Which solvable potential comes closest to the Hellmann pseudopotential?

In the continuum in three dimensions, H = −½∇² + V(r) in atomic units, with V(r) = −1/r + 5e^(−r)/r. With n radial nodes, bound the levels (n = 1, ℓ = 2), (n = 2, ℓ = 1), (n = 0, ℓ = 4) and (n = 3, ℓ = 0) by pointwise comparison with solvable potentials. Errors, in brackets, are relative to the binding energy.

Bounds are rounded outwards (lower ones down, upper ones up). Errors and the gap come from the printed numbers.

Let U be V plus the centrifugal term. If U − W ≥ c everywhere, min–max puts each level above c plus W's level, and U − W ≤ c puts it below. Each c is proved in interval arithmetic, for rounded parameters. Only some of the forms tried are listed. On each side the last is the best, leaving aside any that barely improves on a simpler one. Errors are measured from the middle of the node count's interval.

For n = 1, ℓ = 2, U = −1/r + 5e^(−r)/r + 3/r², and a validated node count gives −0.030399 < E < −0.030398.
- The Coulomb form, W = ½[s(s − 1)/r² − b/r], has the level ½[−b²/(2n + 2s)²]. With s = 3 and b = 2: W = 3/r² − 1/r and U − W ≥ 0, tightest at r = ∞. Adding ½[−(2/8)²] ≈ −0.031250 gives E ≥ −0.03125 (2.8%).
- From below, the search found no gain from moving s away from 3 in the Coulomb form.
- The pseudoharmonic form, W = ½[s(s − 1)/r² + b²r²], has the level ½[b(4n + 2s + 1)]. With s = 3.4 and b = 0.00562: W = 4.08/r² + 0.0000157922r² and U − W ≤ −0.04847, tightest at r ≈ 32. Adding ½[0.00562·11.8] ≈ 0.03316 gives E ≤ −0.0153 (50%).
- Kratzer, with s = 3.72 and b = 2.42: W = 5.0592/r² − 1.21/r and U − W ≤ 0.00536, tightest at r ≈ 20. Adding ½[−(2.42/9.44)²] ≈ −0.032859 gives E ≤ −0.0274 (9.9%).
The gap is 13%. This is how far the two best curves lie from U:
r | 5.1 | 11 | 22 | 29 | 38
probability inside r | 2% | 15% | 48% | 84% | 98%
Coulomb, below | 0.00598 | 0.00001 | 6×10⁻¹¹ | under 10⁻¹² | under 10⁻¹²
Kratzer, above | 0.03738 | 0.00328 | 0.00007 | 0.00057 | 0.00126

For n = 2, ℓ = 1, U = −1/r + 5e^(−r)/r + 1/r², and a validated node count gives −0.02699 < E < −0.02698.
- Coulomb, with s = 2 and b = 2: W = 1/r² − 1/r and U − W ≥ 0, tightest at r = ∞. Adding ½[−(2/8)²] ≈ −0.03125 gives E ≥ −0.0313 (16%).
- Pseudoharmonic, with s = 2.6 and b = 0.00302: W = 2.08/r² + 0.0000045602r² and U − W ≤ −0.0318, tightest at r ≈ 49. Adding ½[0.00302·14.2] ≈ 0.02144 gives E ≤ −0.0103 (62%).
- Kratzer, with s = 3.01 and b = 2.36: W = 3.02505/r² − 1.18/r and U − W ≤ 0.004, tightest at r ≈ 22. Adding ½[−(2.36/10.02)²] ≈ −0.02774 gives E ≤ −0.0237 (12%).

For n = 0, ℓ = 4, U = −1/r + 5e^(−r)/r + 10/r², and a validated node count gives −0.019999285 < E < −0.019999284.
- Coulomb, with s = 5 and b = 2: W = 10/r² − 1/r and U − W ≥ 0, tightest at r = ∞. Adding ½[−(2/10)²] ≈ −0.020000000 gives E ≥ −0.02000000 (0.0036%).
- Kratzer, with s = 5.43 and b = 2.32: W = 12.02745/r² − 1.16/r and U − W ≤ 0.003157, tightest at r ≈ 25. Adding ½[−(2.32/10.86)²] ≈ −0.022818 gives E ≤ −0.01966 (1.7%).

For n = 3, ℓ = 0, U = −1/r + 5e^(−r)/r, and a validated node count gives −0.02106 < E < −0.02105.
- Coulomb, with s = 1 and b = 2: W = −1/r and U − W ≥ 0, tightest at r = ∞. Adding ½[−(2/8)²] ≈ −0.03125 gives E ≥ −0.0313 (49%).
- The Pöschl–Teller form, W = ½[α²s(s − 1)/sinh²(αr) − α²b(b + 1) sech²(αr)], has the level ½[−α²(b − s − 2n)²] if b > s + 2n. With α = 0.085, s = 1 and b = 7.64: W = −0.23845968 sech²(0.085r) and U − W ≥ −0.02771, tightest at r ≈ 3.1 and 28. Adding ½[−(0.085·0.64)²] ≈ −0.00148 gives E ≥ −0.0292 (39%).
- Pseudoharmonic, with s = 2.04 and b = 0.00166: W = 1.0608/r² + 0.0000013778r² and U − W ≤ −0.02123, tightest at r ≈ 72. Adding ½[0.00166·17.08] ≈ 0.01418 gives E ≤ −0.0070 (67%).
- Pöschl–Teller, with α = 0.016, s = 2.05 and b = 16.4: W = 0.00027552/sinh²(0.016r) − 0.03652608 sech²(0.016r) and U − W ≤ 0.00009, tightest at r ≈ 49 and ∞. Adding ½[−(0.016·8.35)²] ≈ −0.00892 gives E ≤ −0.0088 (58%).
- Kratzer, with s = 2.55 and b = 2.26: W = 1.97625/r² − 1.13/r and U − W ≤ 0.00214, tightest at r ≈ 30. Adding ½[−(2.26/11.1)²] ≈ −0.02073 gives E ≤ −0.0185 (12%).

By these comparisons, the step from (n = 1, ℓ = 2) up to (n = 2, ℓ = 1) is between −0.004 and 0.008, which leaves their order open.